Sharing out the kinetic energy in H₈⁷⁺ as a hexagonal bipyramid

Nuclei 1–6 (charge 1) are at height z = 0, 0.8 from the z axis, at azimuths 0°, 60°, …, 300°; nucleus 7 (charge 1) is at (0,0,0.96); nucleus 8 (charge 1) is at (0,0,−0.96). They are held fixed. An electron in ℝ³, at distances r₁, …, r₈ from them, has H = −½Δ − 1/r₁ − … − 1/r₈ in atomic units. How well do fragments of fewer than 8 nuclei bound its ground energy E from below?

Bounds are rounded outwards (lower ones down, upper ones up). Gaps, and the percentages of them closed, come from the printed bounds.

The point group D₆h makes the sites within {1–6} and {7,8} equivalent. The distances are
site | to 1 | to 2 | to 3 | to 4 | to 5 | to 6 | to 7 | to 8
1 | 0 | 0.8 | 1.39 | 1.6 | 1.39 | 0.8 | 1.25 | 1.25
7 | 1.25 | 1.25 | 1.25 | 1.25 | 1.25 | 1.25 | 0 | 1.92

If H is an average of Hamiltonians with charges on fewer sites, E is at least the average of their ground energies, since H's ground state is a trial state for each of these fragments. If each fragment's weight is shared among its images under D₆h, it's enough to match the total charges 6 on {1–6} and 2 on {7,8}. Single atoms do best with charge 8 each and the weights 3/4 and 1/4, which gives E ≥ −32. For more sites, a search with linear programs picks weights, and charges in steps of 0.5. Beyond pairs it skips some sets of sites, favouring the most spread out. Pairs are certified in spheroidal coordinates, larger fragments by Birman–Schwinger.

With nearest-neighbour pairs:
−½Δ − 4/r₁ − 4/r₂ (sites 0.8 apart) ≥ −14.14, weight 1/2
−½Δ − 4/r₁ − 4/r₇ (sites 1.25 apart) ≥ −11.60, weight 1/2
The charges add up: (1/2)(8) + (1/2)(4) = 6 on {1–6}; (1/2)(4) = 2 on {7,8}. So E ≥ −(1/2)(14.14) − (1/2)(11.60) ≥ −12.87.

With all pairs:
−½Δ − 4/r₁ − 4/r₄ (sites 1.6 apart) ≥ −10.65, weight 3/4
−½Δ − 4/r₇ − 4/r₈ (sites 1.92 apart) ≥ −10.14, weight 1/4
The charges add up: (3/4)(8) = 6 on {1–6}; (1/4)(8) = 2 on {7,8}. So E ≥ −(3/4)(10.65) − (1/4)(10.14) ≥ −10.53.

With triples:
−½Δ − 2.5/r₁ − 2.5/r₃ − 2.5/r₅ (sites 1.39, 1.39, 1.39 apart) ≥ −7.54, weight 5/9
−½Δ − 3/r₁ − 3/r₃ − 3/r₅ ≥ −9.65, weight 1/9
−½Δ − 2.5/r₁ − 3/r₇ − 3/r₈ (sites 1.25, 1.25, 1.92 apart) ≥ −8.72, weight 1/3
The charges add up: (5/9)(7.5) + (1/9)(9) + (1/3)(2.5) = 6 on {1–6}; (1/3)(6) = 2 on {7,8}. So E ≥ −(5/9)(7.54) − (1/9)(9.65) − (1/3)(8.72) ≥ −8.17.

With quadruples:
−½Δ − 2/r₁ − 2/r₃ − 2/r₅ − 1.5/r₇ (sites 1.39, 1.39, 1.25, 1.39, 1.25, 1.25 apart) ≥ −7.07, weight 12/19
−½Δ − 2.5/r₁ − 2.5/r₃ − 2.5/r₅ − 2/r₇ ≥ −9.52, weight 4/19
−½Δ − 2/r₁ − 2/r₄ − 2/r₇ − 2/r₈ (sites 1.6, 1.25, 1.25, 1.25, 1.25, 1.92 apart) ≥ −7.33, weight 3/19
The charges add up: (12/19)(6) + (4/19)(7.5) + (3/19)(4) = 6 on {1–6}; (12/19)(1.5) + (4/19)(2) + (3/19)(4) = 2 on {7,8}. So E ≥ −(12/19)(7.07) − (4/19)(9.52) − (3/19)(7.33) ≥ −7.63.

All 8 nuclei together, with 20 Sturmian shells each, give −7.23068 ≤ E ≤ −7.22985 in 2.0 s. Gaps are measured from −7.22985.
fragments | site sets tried | lower | gap/(−E) | previous gap closed | added time
atoms | 2 | −32 | 343% | – | –
nearest-neighbour pairs | 2 | −12.87 | 78% | 77% | 90 ms
all pairs | 5 | −10.53 | 46% | 41% | 0.2 s
triples | 4 | −8.17 | 13% | 72% | 14 s
quadruples | 4 | −7.63 | 5.5% | 57% | 14 s

By weight, the chosen pairs are 1.68 apart, against 1.25 over all 28 pairs. Searching again without one pair and its equivalents takes −10.53 to −11.13 for {7,8} and −10.91 for {1,4}. The pair bound lets each fragment choose its own state, with these uncertified moments:
state | ⟨−½Δ⟩ | ⟨1/r⟩ at 1–6 | ⟨1/r⟩ at 7,8
{1,4}, charges 4, 4 | 7.45 | 2.26 | –
{7,8}, charges 4, 4 | 7.74 | – | 2.23
all 8 | 1.6 | 1.15 | 0.969
On average they pay 7.52 of kinetic energy for 18.1 of attraction, where the real state pays 1.6 for 8.8.

The nuclei repel by at least 23.82, so the −12.87 from nearest-neighbour pairs, unlike the atoms' bound, puts this geometry above −0.5, the energy of hydrogen and 7 distant bare nuclei.